A ground-state bootstrap for a spin-½ chain with XXZ, ZX and ZZ terms

Each site n ∈ ℤ has a spin ½, with Pauli matrices Xₙ, Yₙ, Zₙ, and

H = Σₙ [XₙXₙ₊₁Zₙ₊₂ − 0.5 ZₙXₙ₊₁ + 0.5 ZₙZₙ₊₁].

Without a trial state, bound ⟨XₙXₙ₊₁Zₙ₊₂⟩ and the energy per site, e, in every translation-invariant ground state.

Bounds are rounded outwards (lower ones down, upper ones up). Widths and percentages come from the printed bounds.

A ground state is stationary and no local operator A can lower its energy, so ⟨[H, A]⟩ = 0 and ⟨A†[H, A]⟩ ≥ 0. Here

[H, Xₙ] = 2i(0.5Zₙ₋₁Yₙ − 0.5YₙXₙ₊₁ + 0.5YₙZₙ₊₁ + Xₙ₋₂Xₙ₋₁Yₙ),
[H, Yₙ] = 2i(−0.5Zₙ₋₁Xₙ − 0.5Zₙ₋₁Zₙ + 0.5XₙXₙ₊₁ − 0.5XₙZₙ₊₁ − Xₙ₋₂Xₙ₋₁Xₙ + Xₙ₋₁ZₙZₙ₊₁ + ZₙXₙ₊₁Zₙ₊₂),
[H, Zₙ] = 2i(0.5Zₙ₋₁Yₙ − Xₙ₋₁YₙZₙ₊₁ − YₙXₙ₊₁Zₙ₊₂).

A semidefinite program over locally translation-invariant density matrices on four spins gives only ⟨XₙXₙ₊₁Zₙ₊₂⟩ ≥ −0.708. Each line adds one equation, or the real part of one inequality, rescaled and with its strings translated to the origin. It was picked for its gain and brevity, from up to 12 violated ones tried at that step. Its value at the previous optimum and the program's new bound follow. Any last steps that gained almost nothing are left out.
- A = X₁Y₂: ⟨2Z₁Z₂ − 2X₁X₃ + X₁X₂X₃ − X₁X₂Z₃ + Z₁Y₂Y₃ + 2X₁X₂Y₃Y₄ + 2X₁Z₂X₃Z₄⟩ = 0 (was 0.71), and still ⟨XₙXₙ₊₁Zₙ₊₂⟩ ≥ −0.708.
- A = Z₁Y₂: ⟨X₁ + Z₁ − Z₁X₂X₃ + Z₁X₂Z₃ − Z₁Y₂Y₃ − 2Z₁Z₂X₃Z₄⟩ = 0 (was 0.71), and now ⟨XₙXₙ₊₁Zₙ₊₂⟩ ≥ −0.703.

Starting afresh from ⟨XₙXₙ₊₁Zₙ₊₂⟩ ≤ 0.708:
- A = X₁Y₂: ⟨Z₁X₂ − 2Z₁Z₂ − 8X₁X₂Z₃⟩ ≥ 0 (was −5.66), and now ⟨XₙXₙ₊₁Zₙ₊₂⟩ ≤ 0.258.
- A = 2Z₁ − 2Z₂ − iY₁Z₂: ⟨8X₁ + 2X₁X₂ + 2X₁Z₂ + 11Z₁X₂ − 4Z₁Z₃ + 4X₁X₂X₃ − 38X₁X₂Z₃ − 4X₁Z₂Z₃ − 16Y₁Y₂Z₃ + 4Z₁X₂Z₃⟩ ≥ 0 (was −15.58), and now ⟨XₙXₙ₊₁Zₙ₊₂⟩ ≤ 0.211.
- A = 2Z₂ + X₁Z₂ − Z₁Z₂: ⟨4X₁ + X₁X₂ + 9X₁Z₂ − 5Z₁X₂ + Z₁Z₂ + 2X₁X₂X₃ + 26X₁X₂Z₃ + 2X₁Z₂Z₃ − 2Z₁X₂Z₃ + 8X₁X₂X₃Z₄ − 8Z₁X₂X₃Z₄⟩ ≤ 0 (was 10.62), and now ⟨XₙXₙ₊₁Zₙ₊₂⟩ ≤ 0.194.
- A = Y₁ + 2iX₁Z₂: ⟨Z₁X₂ − 5Z₁Z₂ − 2Z₁Z₃ − 15X₁X₂Z₃ + 4Y₁Y₂Z₃ − 4X₁X₂Z₄⟩ ≥ 2 (was −0.97), and now ⟨XₙXₙ₊₁Zₙ₊₂⟩ ≤ 0.163.

Starting afresh from e ≤ 1.076:
- A = 3Y₁ − iX₁X₂: ⟨10Z₁X₂ − 10Z₁Z₂ + 3Z₁X₃ − 29X₁X₂Z₃ + 6X₁Y₂Y₃ + 6X₁X₂X₄⟩ ≥ 3 (was −32.40), and now e ≤ 0.215.
- A = 2X₂ − iZ₁Y₂: ⟨7Z₁X₂ − 10Z₁Z₂ + 4Z₁X₃ − 4Z₁Z₃ − 10X₁X₂Z₃⟩ ≥ 4 (was −6.46), and now e ≤ 0.094.
- A = X₁X₂ + 2Y₁Y₂: ⟨5Z₁X₂ − 5Z₁Z₂ − 2Z₁X₃ + 4Z₁Z₃ − 10X₁X₂Z₃ + 4X₁X₂Z₄⟩ ≥ 0 (was −4.02), and now e ≤ 0.015.

The state may be averaged over complex conjugation and over the Pauli strings that commute with H, which settles many equations. With the remaining ones that fit the window (for single strings A within it), and the inequalities of all A on k adjacent spins, the bounds are as follows. Widths are those of e, relative to the estimate |e| ≈ 0.94885 from the trial state below.

spins | k | equations | ⟨XₙXₙ₊₁Zₙ₊₂⟩ | e | width / |e| | time
3 | 1 | 1 | −1 to 0.170 | −1.225 to 0.085 | 138% | 0.07 s
4 | 2 | 6 | −0.701 to 0.046 | −1.134 to −0.275 | 91% | 0.1 s
5 | 3 | 28 | −0.545 to −0.336 | −0.9867 to −0.614 | 39% | 2 s
6 | 3 | 121 | −0.526 to −0.346 | −0.985 to −0.631 | 37% | 21 s

A matrix-product state of bond dimension 32 has ⟨XₙXₙ₊₁Zₙ₊₂⟩ = −0.4483 and proves e ≤ −0.94885. On five spins:

conditions | ⟨XₙXₙ₊₁Zₙ₊₂⟩
equations only | −0.567 to 0.567
equations, k = 1 | −0.567 to 0.144
equations, k = 2 | −0.566 to 0.029
equations, k = 3 | −0.545 to −0.336
e ≤ −0.94885 only | −0.540 to −0.387
equations, k = 3, e ≤ −0.94885 | −0.514 to −0.426

The interval from commutators, of width 0.209, is 1.4 times wider than the one from the trial energy, of width 0.153. On five spins positivity alone gives e ≥ −0.9914, and commutators raise that to −0.9867, closing about 11% of its gap to −0.94885. Without a trial state, the best bounds are −0.526 ≤ ⟨XₙXₙ₊₁Zₙ₊₂⟩ ≤ −0.346 and −0.985 ≤ e ≤ −0.631. They come from the first table's row for six spins. The programs' certificates are not printed.